Partition function of an Ising spin glass on a Möbius ladder of 6 rungs

Spins σ = ±1 on sites a to l have H = −ΣJσσ′ over 18 bonds.
J = 1: bc, de, ek, gh, hi, jk
J = −1: al, cd, fg, ij, kl
J = 3: ab, ag, bh, ci, fl
J = −3: dj, ef
Bound ln Z at kT = 4.

Bounds are rounded outwards (lower ones down, upper ones up), and the gaps between them come from the printed numbers.

As a trial state, keep only the tree ab, ag, bc, bh, ci, dj, ef, fg, fl, jk, kl. Correlations multiply along it, with t₁ = tanh(1/4) = 0.2449 and t₃ = tanh(3/4) = 0.6351, so the other bonds' J⟨σσ⟩ are: al via gf, t₁t₃²; cd via bagflkj, t₁⁴t₃⁴; de via jklf, −t₁²t₃³; ek via fl, t₁t₃²; gh via ab, t₃³; hi via bc, t₁t₃²; ij via cbagflk, −t₁⁴t₃⁴. Gibbs–Bogoliubov adds (3t₁t₃² + t₃³ − t₁²t₃³)/T to 12 ln 2 + 7 ln cosh(3/4) + 4 ln cosh(1/4), so ln Z ≥ 10.383. Retuning the tree's correlations gives 10.421, with fg moving most, to −0.36.

If a random tree contains each bond with probability ρ, then H is the mean of tree models with couplings J/ρ, and convexity bounds ln Z from above. With the two trees
ab, ag, bc, cd, de, dj, ef, ek, fl, gh, hi
ab, al, bh, ci, dj, ef, fg, fl, ij, jk, kl
equally likely, ln Z ≤ 12 ln 2 + 4 ln cosh(3/4) + (3/2) ln cosh(3/2) + (11/2) ln cosh(1/2) ≤ 11.295. Weighting all spanning trees by Π|J| makes ρ = |J| times the effective resistance: it runs from about 0.44 on gh to about 0.80 on ef. The unrounded values give 11.208.

Any n sites can hold Σρ ≤ n − 1, and within that limit the best ρ evens out |J|/ρ. Taking the densest part each time, and then contracting it, gives the bonds among a, b, g, h, with Σ|J| = 10 for three tree bonds; then ef, fl, with Σ|J| = 6 for two tree bonds; then ci, with Σ|J| = 3 for one tree bond; then dj, with Σ|J| = 3 for one tree bond; then the rest, with Σ|J| = 10 for four tree bonds. So ln Z ≤ 12 ln 2 + 3 ln cosh(5/6) + 4 ln cosh(3/4) + 4 ln cosh(5/8) ≤ 11.026, whatever the signs.

Splitting Z by the relative signs of some spins merges them into one, which feels the sum of their fields. Each line bounds one branch's ln Z with its own best ρ, after any constant ΣJσσ′/T among the merged spins.
a = h: field 6b + 4g + i − l; 11 ln 2 + ln cosh(3/2) + ln cosh(1) + 4 ln cosh(3/4) + 4 ln cosh(5/8) ≤ 10.682032
a = −h: field 2g − i − l; 11 ln 2 + 4 ln cosh(3/4) + 5 ln cosh(11/20) + ln cosh(1/4) ≤ 9.409554
a = h = f: field 6b − 3e + 3g + i + 2l; 10 ln 2 + ln cosh(3/2) + 4 ln cosh(3/4) + 4 ln cosh(5/8) ≤ 9.556
a = h = −f: field 6b + 3e + 5g + i − 4l; 10 ln 2 + ln cosh(3/2) + ln cosh(5/4) + ln cosh(1) + 3 ln cosh(3/4) + 3 ln cosh(2/3) ≤ 10.254
a = −h = f: field −3e + g − i + 2l; 10 ln 2 + 3 ln cosh(3/4) + 4 ln cosh(9/16) + 2 ln cosh(1/4) ≤ 8.371
a = −h = −f: field 3e + 3g − i − 4l; 10 ln 2 + ln cosh(1) + 4 ln cosh(3/4) + 3 ln cosh(7/12) + ln cosh(1/4) ≤ 8.914
The table sums Z over these branches and those of further splits, giving each its own retuned tree for the lower bound. The spins are picked greedily for the upper bound, in an untimed search. Gaps are relative to ln Z − 12 ln 2, which by enumeration is 2.246.
spins merged | ln Z ≥ | ln Z ≤ | gap | time
ah | 10.410 | 10.929 | 23% | 0.1 s
ahf | 10.468 | 10.902 | 19% | 0.2 s
ahfk | 10.497 | 10.878 | 17% | 0.3 s
ahfkd | 10.542 | 10.825 | 13% | 0.5 s
ahfkdi | 10.561 | 10.649 | 3.9% | 0.5 s
ahfkdib | 10.563 | 10.564 | 0.045% | 0.2 s

Of six rings of 4 bonds, cdji and dekj are frustrated. Enumeration gives the levels −28 (×4), −26 (×2), −24 (×8), −22 (×20), … and ln Z = 10.564. Bethe's choice ρ = 1 gives 10.466, which the bounds already show to be too low. At other temperatures, without branching, ln Z is bounded as follows.
T | tree ≥ | exact | reweighted ≤
16 | 8.44 | 8.46 | 8.51
8 | 8.84 | 8.89 | 9.04
2 | 15.92 | 16.06 | 17.31
1 | 29.44 | 29.50 | 32.74